Three polarized electrons on a sphere around a monopole

Three polarized electrons move on a continuous sphere of radius R = 2 bohr, pierced evenly by ten flux quanta (all Landau levels, no Zeeman term). In units of R and ħ²/mR², and with kinetic momenta π, H = Σ½πᵢ² + ΣV over three pairs, with V = 2/r along the chord r. E is the lowest level with L = 5.

Bounds are rounded outwards (lower ones down, upper ones up). Gaps come from the printed numbers.

Shells l = 5, 6, 7, 8, … have energies 2.5, 8.5, 15.5, 23.5, … This symmetry first occurs in the configuration (5)³, and has 1, 5, 5, 4, 2, 10, 4, … multiplets at kinetic energies 7.5, 13.5, 19.5, 20.5, 25.5, 26.5, 28.5, … So r ≤ 2 gives E ≥ 7.5 + 3 × 1 = 10.5.

In Legendre polynomials 1/r = ΣPₖ and r = 4/3 − (4/5)P₁ − (4/21)P₂ − (4/45)P₃ − (4/77)P₄ − … By exchange symmetry and angular momentum J, that state and the first of some other symmetries have these numbers of pairs.
pair | J | ⟨1/r⟩ = ⟨P₀⟩ + ⟨P₁⟩ + … | ⟨r⟩ | L = 5 | L = 3 | L = 7 | L = 2
(5)², antisymmetric | 1 | 1 − 29/36 + 27/52 − 24/91 + 4/39 + … = 1265/2394 | 2750/1449 | 26/55 | 0 | 0 | 0
(5)², antisymmetric | 3 | 1 − 2/3 + 44/169 − 129/8281 − 23/507 + … ≈ 0.55334 | 1.8201 | 672/715 | 4/11 | 85/143 | 40/33
(5)², antisymmetric | 5 | 1 − 5/12 − 55/676 + 180/1183 − 20/507 + … ≈ 0.60877 | 1.6710 | 15/26 | 25/13 | 14/13 | 28/39
(5)², antisymmetric | 7 | 1 − 1/18 − 99/338 + 24/1183 + 32/507 + … ≈ 0.72946 | 1.4286 | 2/143 | 102/143 | 931/2431 | 153/143
(5)², antisymmetric | 9 | 1 + 5/12 − 45/676 − 180/1183 − 12/169 + … ≈ 1.1080 | 1.0305 | 285/286 | 0 | 209/221 | 0
For L = 5, first order is 7.5 + 2 × (0.2498 + 0.5201 + 0.3512 + 0.0102 + 1.1041), so E ≤ 11.971. Bazley's V ≥ Π(ΠV⁻¹Π)⁻¹Π, with Π projecting on this configuration, puts 1/⟨r⟩ for ⟨1/r⟩, giving 7.5 + 2 × (0.2491 + 0.5164 + 0.3453 + 0.0098 + 0.9670) ≈ 11.675. The untouched levels start at 13.5, so E ≥ 11.675.

Projecting V + c on all products under a kinetic cut leaves the others above cut − 3c. For example 1/(V + 14.8) ≈ 0.0601 − 0.00567P₁ − 0.00461P₂ − 0.00386P₃ − … Against Rayleigh–Ritz there, relative to the Coulomb shift 4.38:
cut | multiplets | c | lower | upper | gap | time
19.5 | 6 | 2.5 | 11.846 | 11.900 | 1.2% | 20 ms
25.5 | 15 | 4.5 | 11.866 | 11.887 | 0.48% | 90 ms
32.5 | 31 | 6.8 | 11.873 | 11.884 | 0.25% | 0.16 s
41.5 | 64 | 9.8 | 11.8761 | 11.8821 | 0.14% | 0.27 s
56.5 | 134 | 14.8 | 11.8783 | 11.8811 | 0.064% | 1.4 s
At the last cut c = 0 would give 11.8726. Altogether 11.8783 ≤ E ≤ 11.8811. In the trial state's main configurations, the projected (and trial) state has weight 0.989 (0.988) in (5)³ and 0.010 (0.010) in (5)²(6), and its pairs average P₁ ≈ −0.294 (−0.294), P₂ ≈ 0.092 (0.091) and P₃ ≈ −0.064 (−0.064).

The same method encloses those other symmetries' lowest levels.
symmetry | first in | first order | lowest level | against E
L = 3 | (5)³ | 7.5 + 2 × (0.2012 + 1.1707 + 0.5203) ≈ 11.284 | [11.27587, 11.27595] | 0.60235 to 0.60523 below
L = 7 | (5)³ | 7.5 + 2 × (0.3289 + 0.6556 + 0.2794 + 1.0478) ≈ 12.123 | [12.0260, 12.0297] | 0.1449 to 0.1514 above
L = 2 | (5)³ | 7.5 + 2 × (0.6707 + 0.4371 + 0.7805) ≈ 11.277 | [11.26780, 11.26799] | 0.61031 to 0.61330 below